The three lowest ¹P° levels of C⁴⁺, with all forces screened at κ = 0.08

Two electrons move in continuous space around a fixed nucleus of charge 6. In atomic units,
H = p₁²/2 + p₂²/2 − 6exp(−0.08r₁)/r₁ − 6exp(−0.08r₂)/r₂ + exp(−0.08r₁₂)/r₁₂.
The ¹P° sector has L = 1, odd parity and symmetry in the positions of 1 and 2. Its continuum starts at E∞, the screened 1s energy of C⁵⁺. Enclose its lowest levels E₁ ≤ E₂ ≤ E₃, relative to the binding energies Bₖ = E∞ − Eₖ, taking the bound on E₄ from a homotopy.

Bounds and the final ranges are rounded outwards (lower ends down, upper ends up), but Ritz values along the path to the nearest. Gaps, shortfalls and margins come from the printed numbers, unless stated otherwise.

The start. Dropping exp(−0.08r₁₂)/r₁₂ leaves H(0), two electrons in −6exp(−0.08r)/r. Counting nodes in interval arithmetic gives −17.52475810 ≤ E∞ ≤ −17.52475809. Every other orbital lies above −4.1, and twice that exceeds E∞, so below E∞ one electron stays in 1s. Screening raises a level by between 0 and 0.48:
orbital | Coulomb | screened ≥ | Coulomb + 0.48
2p | −4.500000 | −4.035609 | −4.020000
3p | −2.000000 | −1.557734 | −1.520000
4p | −1.125000 | −0.711520 | −0.645000
5p | −0.720000 | −0.340430 | −0.240000
6p | −0.500000 | −0.158041 | −0.020000
7p | −0.367347 | −0.065313 | 0.112653
Adding E∞, the lowest ¹P° levels of H(0) are at least −21.5604 (1s2p), −19.0825 (1s3p), −18.2363 (1s4p), −17.8652 (1s5p), −17.6828 (1s6p) and −17.5901 (1s7p).

The homotopy. H(t) = H(0) + t exp(−0.08r₁₂)/r₁₂ increases with t, so a lower bound on a level holds for all later t. Each step picks a t at which level j is still under the known bound ρ on level j + 1, and bounds level j by Temple's inequality, Eⱼ ≥ ⟨H⟩ − σ²/(ρ − ⟨H⟩), for a function of 138 terms with variance σ². It starts from H(0)'s level 6, and rounds each bound down:
t | known | ⟨H(t)⟩ | σ² | new
1 | E₆ ≥ −17.5901 | −17.60490 | 1.02e-5 | E₅ ≥ −17.6056
1 | E₅ ≥ −17.6056 | −17.71827 | 3.60e-4 | E₄ ≥ −17.7215
So the index falls from 6 to 4, and that level's Ritz value at t = 1 is −17.7213.

The lowest Ritz values along the path, in the homotopy's space of 138 terms:
t | E₁ | E₂ | E₃ | E₄ | E₅
0 | −21.5604 | −19.0825 | −18.2363 | −17.8652 | −17.6828
0.25 | −21.2003 | −18.9362 | −18.1631 | −17.8254 | −17.6607
0.5 | −20.8595 | −18.7975 | −18.0940 | −17.7881 | −17.6404
0.75 | −20.5374 | −18.6664 | −18.0291 | −17.7534 | −17.6218
1 | −20.2337 | −18.5428 | −17.9682 | −17.7213 | −17.6049

Temple and Lehmann. Take the bound on E₄ as ρ = −17.7215. No level lies between E₃ and ρ, so (H − E₃)(H + 17.7215) ≥ 0. Any ψ with ⟨H⟩ < −17.7215 and variance σ² then gives E₃ ≥ ⟨H⟩ − σ²/(−17.7215 − ⟨H⟩). Temple's bound uses the third Rayleigh–Ritz function, and Lehmann's the function that maximizes the right-hand side, among
ψ = [w₂P(Ω) + w₁P(Ω − 2)] exp(−6r₁ − 0.96r₂) + w₂P(Ω − 2) exp(−9r₁ − 9r₂) + (1 ↔ 2),
where wⱼ = xⱼ + iyⱼ, and each P(n) is any polynomial of degree n in r₁, r₂, r₁₂ (absent for n < 0). The table gives the Ritz upper bound, that function's variance, the two lower bounds, and the gap from Lehmann to Ritz.
Ω | terms | Ritz | σ² | Temple | Lehmann | gap/B₃ | seconds
1 | 4 | −0.51 | 113 | – | – | – | 0.04
2 | 12 | −17.916 | 0.0831 | −18.35 | −18.03 | 0.26 | 0.2
3 | 28 | −17.957 | 0.0964 | −18.37 | −17.993 | 0.081 | 0.3
4 | 55 | −17.9670 | 0.0288 | −18.09 | −17.9693 | 0.0052 | 0.6
5 | 96 | −17.96813 | 0.00485 | −17.988 | −17.96905 | 0.0021 | 1
6 | 154 | −17.96822 | 8.14e-4 | −17.9716 | −17.96854 | 7.2e-4 | 3
Up to Ω = 1 the Ritz value exceeds −17.7215, so no lower bound is given. Interval arithmetic certifies −17.96854 ≤ E₃ ≤ −17.96822, and the upper bound gives the scale B₃ ≈ 0.4435.

A certificate of 10 terms:
ψ = (1 − 3.39r₂ − 0.0314r₁₂ + 2.46r₂² + 0.0222r₂r₁₂ − 0.44r₂³ − 0.00368r₂²r₁₂) w₂ exp(−6r₁ − 0.96r₂) + (−0.0079) w₁ exp(−6r₁ − 0.96r₂) + (−7.73r₂ − 7.05r₁) w₂ exp(−9r₁ − 9r₂) + (1 ↔ 2)
has ⟨H⟩ ≈ −17.8409 and σ² ≈ 0.0181. Subtracting 0.0181/0.1194 gives E₃ ≥ −17.993, which is 0.056 B₃ short of the upper bound. Refitting without each term in turn, with unrounded coefficients, multiplies the shortfall by 1.0, 1.1, 1.0, 1.4, 1.0, 2.1, 1.0, 1.0, 1.1, 1.1.

What mattered for E₃. With the space at Ω = 5 restricted in one way at a time, the unrounded bounds lie this far from the unrounded Ritz value at Ω = 6, in units of B₃:
restriction | terms | Ritz above | Lehmann below
full space | 96 | 1.9e-4 | 0.0019
without exp(−9r₁ − 9r₂) | 76 | 6.9e-4 | 0.0028
no r₁₂ in P | 41 | 0.0016 | 0.0023
even powers of r₁₂ in P | 60 | 6.3e-4 | 0.0021
P linear in r₁₂ | 68 | 2.3e-4 | 0.0020
P quadratic in r₁₂ | 84 | 1.9e-4 | 0.0019
only the factor w₂ | 76 | 2.3e-4 | 0.0019

Level 2. The lower bound on E₃, rounded down, now serves as ρ = −17.969, with
ψ = [w₂P(Ω) + w₁P(Ω − 2)] exp(−6r₁ − 2.2r₂) + w₂P(Ω − 2) exp(−9r₁ − 9r₂) + (1 ↔ 2).
Ω | terms | Ritz | σ² | Temple | Lehmann | gap/B₂ | seconds
1 | 4 | −18.219 | 1.65 | −24.9 | −20.4 | 2.1 | 0.06
2 | 12 | −18.516 | 0.314 | −19.10 | −18.71 | 0.19 | 0.2
3 | 28 | −18.540 | 0.0599 | −18.65 | −18.565 | 0.025 | 0.4
4 | 55 | −18.54266 | 0.00532 | −18.5520 | −18.5456 | 0.0029 | 0.8
5 | 96 | −18.54277 | 5.68e-4 | −18.54376 | −18.54310 | 3.2e-4 | 2
6 | 154 | −18.542776 | 3.79e-5 | −18.542843 | −18.542806 | 2.9e-5 | 4
At Ω = 2, by the unrounded values, Lehmann gives up about 0.0076 in ⟨H⟩ to cut σ² from 0.314 to 0.104. So −18.542806 ≤ E₂ ≤ −18.542776, and the upper bound gives the scale B₂ ≈ 1.018.

A certificate of 9 terms:
ψ = (1 − 0.56r₂ + 0.26r₁₂ − 0.086r₁r₂ + 0.085r₁r₁₂ − 0.17r₁₂² − 0.2r₂³ − 0.13r₂²r₁₂ + 0.11r₂r₁₂²) w₂ exp(−6r₁ − 2.2r₂) + (1 ↔ 2)
has ⟨H⟩ ≈ −18.5363 and σ² ≈ 0.0333. Subtracting 0.0333/0.5673 gives E₂ ≥ −18.595, which is 0.051 B₂ short of the upper bound. Refitted without each term in turn, the shortfall grows by factors of 11, 3.2, 2.9, 1.2, 1.2, 2.4, 2.4, 1.2, 1.4.

Where the slack in E₂ is. By quadrature, each range of the larger distance holds these shares of the Ritz function's probability and variance:
max(r₁, r₂) | probability at Ω = 5 | σ² at Ω = 2 | σ² at Ω = 5
below 0.08 | < 0.1% | 5.3% | 14.4%
0.08 to 0.5 | 3.0% | 69.1% | 50.2%
0.5 to 3 | 66.8% | 22.0% | 28.9%
3 to 6 | 30.1% | 3.6% | 5.9%
above 6 | 0.1% | < 0.1% | 0.6%

Level 1. The lower bound on E₂, rounded down, now serves as ρ = −18.55, with
ψ = [w₂P(Ω) + w₁P(Ω − 2)] exp(−6r₁ − 4.2r₂) + w₂P(Ω − 2) exp(−9r₁ − 9r₂) + (1 ↔ 2).
Ω | terms | Ritz | σ² | Temple | Lehmann | gap/B₁ | seconds
0 | 1 | −18.716 | 18.1 | −128 | −128 | 40 | 0.04
1 | 4 | −19.999 | 3.41 | −22.4 | −21.1 | 0.41 | 0.07
2 | 12 | −20.206 | 0.924 | −20.77 | −20.271 | 0.024 | 0.3
3 | 28 | −20.2314 | 0.132 | −20.310 | −20.2368 | 0.0020 | 0.5
4 | 55 | −20.23356 | 0.0122 | −20.2409 | −20.23399 | 1.6e-4 | 1
5 | 96 | −20.233714 | 9.18e-4 | −20.23426 | −20.233751 | 1.4e-5 | 2
6 | 154 | −20.2337222 | 5.74e-5 | −20.233757 | −20.2337256 | 1.3e-6 | 5
At Ω = 2, by the unrounded values, Lehmann gives up about 0.034 in ⟨H⟩ to cut σ² from 0.924 to 0.158. So −20.2337256 ≤ E₁ ≤ −20.2337222, and the upper bound gives the scale B₁ ≈ 2.709.

A certificate of 8 terms:
ψ = (r₂ + 0.069r₁₂ − 0.27r₁r₂ + 0.23r₁r₁₂ + 0.53r₂³) w₂ exp(−6r₁ − 4.2r₂) + (0.21 − 0.22r₂) w₁ exp(−6r₁ − 4.2r₂) + (0.11) w₂ exp(−9r₁ − 9r₂) + (1 ↔ 2)
has ⟨H⟩ ≈ −20.2107 and σ² ≈ 0.134. Subtracting 0.134/1.6607 gives E₁ ≥ −20.292, which is 0.022 B₁ short of the upper bound. Refitted without each term in turn, the shortfall grows by factors of 22, 1.5, 2.0, 1.7, 5.6, 8.3, 3.1, 1.8.

Uncertified moments of three trial functions for E₁, where a cusp is the mean logarithmic slope of ψ at contact:
function | Ritz, Ω = 2 | Lehmann, Ω = 2 | Ritz, Ω = 6
⟨r₁⟩ = ⟨r₂⟩ | 0.6033 | 0.5673 | 0.6323
⟨r₁₂⟩ | 0.9790 | 0.9072 | 1.037
⟨1/r₁₂⟩ | 1.302 | 1.403 | 1.256
cusp in r₁ (Kato's value: −6) | −6.046 | −6.001 | −6.000

What the starting level buys:
start at t = 0 | steps in t | E₄ ≥ | margin over E₃'s upper bound, in B₃
E₄ ≥ −17.8652 | none | −17.8652 | 0.23
E₅ ≥ −17.6828 | 1 | −17.7219 | 0.56
E₆ ≥ −17.5901 | 1, 1 | −17.7215 | 0.56

What follows. One unit of energy is about 27.211 eV, and the approximate values come from the lower ends. The last 2 columns show how far each lower bound falls short of the best upper one, divided by that level's scale.
k | Bₖ | ≈ Bₖ in eV | H(0) | Lehmann
1 | 2.7089641 to 2.7089676 | 73.7 | 0.49 | 1.3e-6
2 | 1.018017 to 1.018048 | 27.7 | 0.53 | 2.9e-5
3 | 0.44346 to 0.44379 | 12.1 | 0.60 | 7.2e-4
The fourth ¹P° level is bound by at most 0.20.